Partition function of an Ising antiferromagnet on a small-world ring

Spins σ = ±1 on sites a to h have H = −ΣJσσ′ over 14 bonds.
J = −1: ab, ae, af, ah, bc, cd, ce, de, dg, ef, eg, fg, fh, gh
Bound ln Z at kT = 2.

Bounds are rounded outwards (lower ones down, upper ones up), and the gaps between them come from the printed numbers.

As a trial state, keep only the tree ab, ah, bc, ce, dg, ef, gh. Correlations multiply along it, with t = tanh(1/2) = 0.4621, so the other bonds' J⟨σσ⟩ are: ae via bc, t³; af via bce, −t⁴; cd via bahg, t⁵; de via ghabc, −t⁶; eg via cbah, t⁵; fg via ecbah, −t⁶; fh via ecba, t⁵. Gibbs–Bogoliubov adds (t³ − t⁴ + 3t⁵ − 2t⁶)/T to 8 ln 2 + 7 ln cosh(1/2), so ln Z ≥ 6.434. Retuning the tree's correlations gives 6.455, with bc moving most, to −0.59.

If a random tree contains each bond with probability ρ, then H is the mean of tree models with couplings J/ρ, and convexity bounds ln Z from above. With the two trees
ab, af, ce, dg, ef, eg, fh
ae, ah, bc, cd, de, fg, gh
equally likely, ln Z ≤ 8 ln 2 + 7 ln cosh(1) ≤ 8.582. Over all 912 spanning trees, ρ is the effective resistance: it runs from 367/912 on eg to 205/304 on ab. That gives 8.620.

Any n sites can hold Σρ ≤ n − 1, and within that limit the best ρ evens out |J|/ρ. The densest part is the whole graph, with Σ|J| = 14 for seven tree bonds. So ln Z ≤ 8 ln 2 + 7 ln cosh(1) ≤ 8.582, whatever the signs.

Splitting Z by the relative signs of some spins merges them into one, which feels the sum of their fields. Each line bounds one branch's ln Z with its own best ρ, after any constant ΣJσσ′/T among the merged spins.
e = f: field −2a − c − d − 2g − h; −1/2 + 7 ln 2 + 3 ln cosh(7/6) + 3 ln cosh(1) ≤ 7.3516
e = −f: field −c − d + h; 1/2 + 7 ln 2 + 6 ln cosh(3/4) ≤ 6.9017
e = f = g: field −2a − c − 2d − 2h; −3/2 + 6 ln 2 + 2 ln cosh(5/4) + 3 ln cosh(1) ≤ 5.232
e = f = −g: field −2a − c; 1/2 + 6 ln 2 + ln cosh(1) + 2 ln cosh(3/4) + 2 ln cosh(1/2) ≤ 5.850
e = −f = g: field −c − 2d; 1/2 + 6 ln 2 + 2 ln cosh(1) + 3 ln cosh(1/2) ≤ 5.887
e = −f = −g: field −c + 2h; 1/2 + 6 ln 2 + ln cosh(1) + 3 ln cosh(2/3) + ln cosh(1/2) ≤ 5.836
e = f = g = d: field −2a − 2c − 2h; −5/2 + 5 ln 2 + 2 ln cosh(5/4) + 2 ln cosh(1) ≤ 3.105
e = f = g = −d: field −2a − 2h; −1/2 + 5 ln 2 + 2 ln cosh(5/4) + 2 ln cosh(1/2) ≤ 4.478
e = f = −g = d: field −2a − 2c; 1/2 + 5 ln 2 + 3 ln cosh(1) + ln cosh(1/2) ≤ 5.388
e = f = −g = −d: field −2a; 1/2 + 5 ln 2 + ln cosh(1) + 3 ln cosh(1/2) ≤ 4.760
e = −f = g = d: field −2c; −1/2 + 5 ln 2 + ln cosh(1) + 3 ln cosh(1/2) ≤ 3.760
e = −f = g = −d: field 0; 3/2 + 5 ln 2 + 3 ln cosh(1/2) ≤ 5.327
e = −f = −g = d: field −2c + 2h; 1/2 + 5 ln 2 + 2 ln cosh(1) + 2 ln cosh(3/4) ≤ 5.350
e = −f = −g = −d: field 2h; 1/2 + 5 ln 2 + ln cosh(1) + 3 ln cosh(1/2) ≤ 4.760
The table sums Z over these branches and those of further splits, giving each its own retuned tree for the lower bound. The spins are picked greedily for the upper bound, in an untimed search. Gaps are relative to ln Z − 8 ln 2, which by enumeration is 1.295.
spins merged | ln Z ≥ | ln Z ≤ | gap | time
ef | 6.649 | 7.845 | 92% | 0.07 s
efg | 6.759 | 7.121 | 28% | 0.1 s
efgd | 6.809 | 6.930 | 9.3% | 0.09 s
efgdh | 6.810 | 6.884 | 5.7% | 0.2 s

Of six rings of 3 bonds, all are frustrated; of eight rings of 4 bonds, none is frustrated. Enumeration gives the levels −8 (×4), −6 (×10), −4 (×36), −2 (×66), … and ln Z = 6.840. Bethe's choice ρ = 1 gives 7.227, which the bounds already show to be too high. At other temperatures, without branching, ln Z is bounded as follows.
T | tree ≥ | exact | reweighted ≤
8 | 5.59 | 5.64 | 5.77
4 | 5.76 | 5.91 | 6.39
1 | 9.57 | 9.82 | 14.83
1/2 | 17.40 | 17.43 | 28.70